10 repelling beads joined by 9 springs into a tree

Classical beads a to j move in three dimensions. Each of the springs ab, bc, bh, bi, bj, cd, de, df, dg has the energy r²/2, and each of the 45 pairs of beads adds 1/r, r being their distance. Springs can cross. Enclose the lowest energy E₀.

Bounds are rounded outwards (lower ones down, upper ones up), the best c down, and energies in other dimensions up. Unless stated otherwise, gaps come from the printed bounds, and shares of the gap are rounded so that they add up.

For any w > 0, 1/r ≥ m(w) − wr²/2 with m = (3/2)w^(1/3), and equality at w = 1/r³. Giving each pair a weight w leaves Σ m(w) plus a quadratic form in the positions, with the matrix Ω = L − L(w), where L is the springs' graph Laplacian and L(w) that of the weights. So Ω ⪰ 0 proves E₀ ≥ Σ m(w).

Equal weights. The degrees are 1, 5, 2, 4, 1, 1, 1, 1, 1, 1, and det(λ − L) = λ(λ − 1)⁵(λ − 5)(λ³ − 8λ² + 12λ − 2). Its lowest nonzero root, 0.1902, must cover the eigenvalue 10w of L(w), so w = 0.01902 and E₀ ≥ 18.01.

Paths. There are 9, 17, 7, 12 pairs at graph distances D = 1, 2, 3, 4. Try w = c/D³. By Cauchy–Schwarz a pair's r² is at most D times the sum of r² along a shortest path, so it loads each spring there by c/D², shared equally among such paths. The loads, divided by c, are
bc: 1 + 5/4 + 7/9 + 12/16 = 3.7778
cd: 1 + 4/4 + 7/9 + 12/16 = 3.5278
ab bh bi bj: 1 + 4/4 + 1/9 + 3/16 = 2.2986
de df dg: 1 + 3/4 + 1/9 + 4/16 = 2.1111
Loads up to 1 keep Ω ⪰ 0, so c ≈ 0.2647. The unrounded c gives m ≈ 0.9631, 0.4816, 0.3210, 0.2408 and E₀ ≥ 21.99. Testing Ω directly allows c = 0.3571, for 24.29.

Free weights. E is convex in the Gram matrix of the beads, so its minimum in 9 dimensions is easy to find, and its unrounded distances give the best w, here rounded down.
pairs | D | r | w | m | r in 3D
ab bh bi bj | 1 | 1.339 | 0.416 | 1.1198 | 1.34–1.35
bc | 1 | 1.771 | 0.18 | 0.8469 | 1.77
cd | 1 | 1.687 | 0.208 | 0.8887 | 1.69
de df dg | 1 | 1.285 | 0.471 | 1.1671 | 1.28
ac ch ci cj | 2 | 2.600 | 0.0568 | 0.5766 | 2.50–2.70
ah ai aj hi hj ij | 2 | 2.017 | 0.121 | 0.7419 | 1.77–2.57
bd | 2 | 3.458 | 0.0241 | 0.4333 | 3.46
ce cf cg | 2 | 2.588 | 0.0577 | 0.5796 | 2.59
ef eg fg | 2 | 1.919 | 0.141 | 0.7807 | 1.91–1.92
ad dh di dj | 3 | 4.163 | 0.0138 | 0.3598 | 4.05–4.28
be bf bg | 3 | 4.256 | 0.0129 | 0.3518 | 4.26
ae af ag eh ei ej fh fi fj gh gi gj | 4 | 4.915 | 0.00842 | 0.3052 | 4.54–5.29
Ω has the diagonal 0.125, 3.093, 1.212, 2.3, 0.143, 0.143, 0.143, 0.125, 0.125, 0.125, and exact elimination finds only the positive pivots 0.125, 0.368, 0.349, 1.01, 0.001, 0.001, 0.0004, 0.003, 0.002. So E₀ ≥ 27.14. Weights of 14 digits (<0.01 s) give 27.16, and with the best of 150 descents in 3D,
27.16 ≤ E₀ ≤ 27.30.

Relative to the upper bound, the gap is 34% with equal weights, 19% with paths, 11% with the best c and 0.51% with free weights. The relaxed optimum spans 6 dimensions (numerically), with Σx² = 42.8, 2.03, 2.03, 2.03, 1.84, 1.84 along its principal axes. The trial has Σx² = 43.0, 5.13, 4.65. Of the gap, from unrounded values, under 0.1% is the quadratic form Ω, and the tangents lose over 99.9%, led by the rows of ah (90.2%), ae (6.2%) and ac (2.5%). The best energies found in 1D (32.31) and in 2D (27.84) obey the same bound.